A vacancy with 12 nuclei, in a field

An electron spin 1/2 has H = 600 Sᶻ + Σ A S·I (model values, MHz) with 6 × ¹¹B (I = 3/2, A = 60) and 6 × ¹¹B (I = 3/2, A = 6). Bound the lowest energy E at M = Sᶻ + Σ Iᶻ = −15/2, −1/2 and 25/2.

Bounds are rounded outwards (lower ones down, upper ones up), and the pieces' minima and the coefficients in Hψ/ψ are rounded down. Gains and percentages come from the printed bounds.

A star of bonds has no sign problem, so by Perron–Frobenius each group's total spin K is maximal in the lowest state, K = (9, 9). Give each a piece A S·K + βSᶻ − μm, with m = Sᶻ + Kᶻ. These sum to H − μM if Σβ = 600 + μ, and then E ≥ μM + the sum of their minima. Their lower Breit–Rabi levels are −A/4 − μm − ½√(A²(K+½)² + 2Aβm + β²), or AK/2 ± β/2 − μm in the stretched states m = ±(K+½). With μ = 0, β = (546, 54) gives E ≥ −558.125 − 55.521 = −613.646 at every M.

Barta's bound is E ≥ min Hψ/ψ for any ψ > 0, with the off-diagonal elements made negative. View a group as 2K qubits with n up, and take ψ = Π zⁿ. To the diagonal energy, flip-flops add −Σ|A|z(2K − n)/2 with the electron up, and −Σ|A|n/(2z) with it down.

M = −15/2. The basis state Sᶻ = −1/2, Kᶻ = (2, −9) gives E ≤ −(600 + 60×2 − 6×9)/2 = −333. With μ = −20 the minima are:
  A = 60, β = 536, at m = 1/2: −15 + 10 − ½√(570² + 32160 + 536²) ≥ −406.359
  A = 6, β = 44, at m = −19/2 (stretched): 27 − 22 − 190 ≥ −185.000
So E ≥ −406.359 − 185.000 + 150 = −441.359. With z = (1.2, 0.057), Hψ/ψ is at least:
  electron up, Σn = 10: −648.078 + 66n₁ + 3.171n₂, least at (0, 10): −616.368
  electron down, Σn = 11: −3 − 55n₁ − 55.632n₂, least at (0, 11): −614.952
So E ≥ −616.368 by Barta. Diagonalizing 23 states certifies [−440.647, −440.646], with ⟨Kᶻ⟩ ≈ (1.81, −8.94).

M = −1/2. The basis state Sᶻ = −1/2, Kᶻ = (9, −9) gives E ≤ −(600 + 60×9 − 6×9)/2 = −543. With μ = −15 the minima are:
  A = 60, β = 532.5, at m = 17/2: −15 + 127.5 − ½√(570² + 543150 + 532.5²) ≥ −424.065
  A = 6, β = 52.5, at m = −19/2 (stretched): 27 − 26.25 − 142.5 ≥ −141.750
So E ≥ −424.065 − 141.750 + 7.5 = −558.315. With z = (1.7, 0.067), Hψ/ψ is at least:
  electron up, Σn = 17: −918.618 + 81n₁ + 3.201n₂, least at (0, 17): −864.201
  electron down, Σn = 18: −3 − 47.648n₁ − 47.777n₂, least at (0, 18): −862.986
So E ≥ −864.201 by Barta. Diagonalizing 37 states certifies [−558.3044, −558.3043], with ⟨Kᶻ⟩ ≈ (8.97, −8.99).

M = 25/2. The basis state Sᶻ = −1/2, Kᶻ = (9, 4) gives E ≤ −(600 + 60×9 + 6×4)/2 = −582. With μ = −2.6 the minima are:
  A = 60, β = 425, at m = 17/2: −15 + 22.1 − ½√(570² + 433500 + 425²) ≥ −477.417
  A = 6, β = 172.4, at m = 7/2: −1.5 + 9.1 − ½√(57² + 7240.8 + 172.4²) ≥ −92.665
So E ≥ −477.417 − 92.665 − 32.5 = −602.582. With z = (6, 69), Hψ/ψ is at least:
  electron up, Σn = 30: −6963 + 210n₁ + 210n₂, least at (18, 12): −663
  electron down, Σn = 31: −3 − 35n₁ − 3.044n₂, least at (18, 13): −672.572
So E ≥ −672.572 by Barta. Diagonalizing 13 states certifies [−597.246, −597.245], with ⟨Kᶻ⟩ ≈ (8.95, 4.04).

Each bound's distance from the upper end of E's enclosure, relative to that end's gain below the basis state. The last two bounds optimize a log ψ that is quadratic in the n's:
M | gain | pieces | Barta | quadratic, lower | quadratic, upper
−15/2 | 107.646 | 0.66% | 163% | −440.649 (<0.01%) | −440.646 (<0.01%)
−1/2 | 15.3043 | 0.070% | 1999% | −569.70 (74%) | −558.3036 (<0.01%)
25/2 | 15.245 | 35% | 494% | −604.15 (45%) | −597.231 (0.092%)